A particle in a convex octagon

The vertices are A(0, 0), B(4, 0), C(6, 3), D(5, 4), E(3, 5), F(2, 5), G(1, 4) and H(0, 2). Bound the lowest eigenvalue λ of the continuum −∇² with hard walls.

Bounds are rounded outwards (lower ones down, upper ones up), and mean energies are rounded up. Gaps and errors come from the printed bounds.

Each side has a linear function d that vanishes on it, and a point's distance from it is d/|∇d|.

side | function | length | value at (3, 5/2) | length/distance
AB | d₁ = y | 4 | 5/2 | 8/5
BC | d₂ = 2y + 12 − 3x | √13 | 8 | 13/8
CD | d₃ = 9 − x − y | √2 | 7/2 | 4/7
DE | d₄ = 13 − x − 2y | √5 | 5 | 1
EF | d₅ = 5 − y | 1 | 5/2 | 2/5
FG | d₆ = x + 3 − y | √2 | 7/2 | 4/7
GH | d₇ = 2x + 2 − y | √5 | 11/2 | 10/11
HA | d₈ = x | 2 | 3 | 2/3

The area is S = 22, the perimeter P = 17.906, and the last column adds up to Q = 7.3436. As 5d₂ + d₄ + 8d₇ = 89, the inradius is R ≤ 89/(5√13 + √5 + 8√5) ≤ 2.333. With j = 2.4048255… the first zero of J₀, the classical inequalities for convex regions give:

name | inequality | bound
Hersch | λ ≥ (π/2R)² | 0.4533
Makai | λ ≥ (πP/4S)² | 0.4086
Faber–Krahn | λ ≥ πj²/S | 0.8258
Pólya–Szegő | λ ≤ j²Q/2S | 0.9653
Pólya | λ ≤ (πP/2S)² | 1.635

Next, |∇ψ|² = (1/10)(∂xψ + 3∂yψ)² + (1/10)(3∂xψ − ∂yψ)². The longest chords in these directions are (5/3)×(1, 3) (between F and (1/3, 0)) and (17/11)×(3, −1) (between G and (62/11, 27/11)). On a chord t×v, the squared derivative along v costs at least π²/t², so λ ≥ π²(9/250 + 121/2890) ≥ 0.7685.

Barta's bound is the infimum of −∇²φ/φ for a positive φ. With φ = d₁^0.6 d₂^0.6 d₃^0.9 d₄^0.1 d₅^0.2 d₆^0.4 d₇^0.2 d₈^0.8 that ratio is

0.24/d₁² + 3.12/d₂² + 0.18/d₃² + 0.45/d₄² + 0.16/d₅² + 0.48/d₆² + 0.8/d₇² + 0.16/d₈² − 1.44/(d₁d₂) + 1.08/(d₁d₃) + 0.24/(d₁d₄) + 0.24/(d₁d₅) + 0.48/(d₁d₆) + 0.24/(d₁d₇) − 1.08/(d₂d₃) + 0.12/(d₂d₄) + 0.48/(d₂d₅) + 2.4/(d₂d₆) + 1.92/(d₂d₇) + 2.88/(d₂d₈) − 0.54/(d₃d₄) − 0.36/(d₃d₅) + 0.36/(d₃d₇) + 1.44/(d₃d₈) − 0.08/(d₄d₅) − 0.08/(d₄d₆) + 0.16/(d₄d₈) − 0.16/(d₅d₆) − 0.08/(d₅d₇) − 0.48/(d₆d₇) − 0.64/(d₆d₈) − 0.64/(d₇d₈).

Exact Bernstein coefficients on 13 triangles show it to be at least 0.568. At (2.6, 2.8), where d = (2.8, 9.8, 3.6, 4.8, 2.2, 2.8, 4.4, 2.6), it is 0.5693. This bound is below Faber–Krahn's.

Crouzeix–Raviart elements prove λ₂ ≥ 1.99, so Temple's bound is mean − variance/(1.99 − mean). The trial states are d₁d₂d₃d₄d₅d₆d₇d₈ times a polynomial. The mean energy and variance below belong to the polynomial that is best for Temple, and Rayleigh's upper bound has its own.

degree | terms | mean | variance | Temple | Rayleigh | gap/Rayleigh | time
0 | 1 | 1.413 | 1.28 | no bound | 1.413 | – | 7 ms
1 | 3 | 1.174 | 0.6168 | 0.418 | 1.125 | 63% | 8 ms
2 | 6 | 1.079 | 0.4674 | 0.565 | 1.006 | 44% | 10 ms
4 | 15 | 1.0672 | 0.4367 | 0.5939 | 0.9256 | 36% | 20 ms
6 | 28 | 1.05953 | 0.4061 | 0.6230 | 0.8976 | 31% | 30 ms
8 | 45 | 1.0461 | 0.3716 | 0.6524 | 0.8873 | 26% | 50 ms

Lehmann–Goerisch with 1096 quintic finite-element functions gives 0.8802517 ≤ λ ≤ 0.8802527. Measured from the latter, Temple's error at degree 8 is about 32 times Rayleigh's. At G, with 161.6°, ψ grows as r^1.11, but these polynomials as r².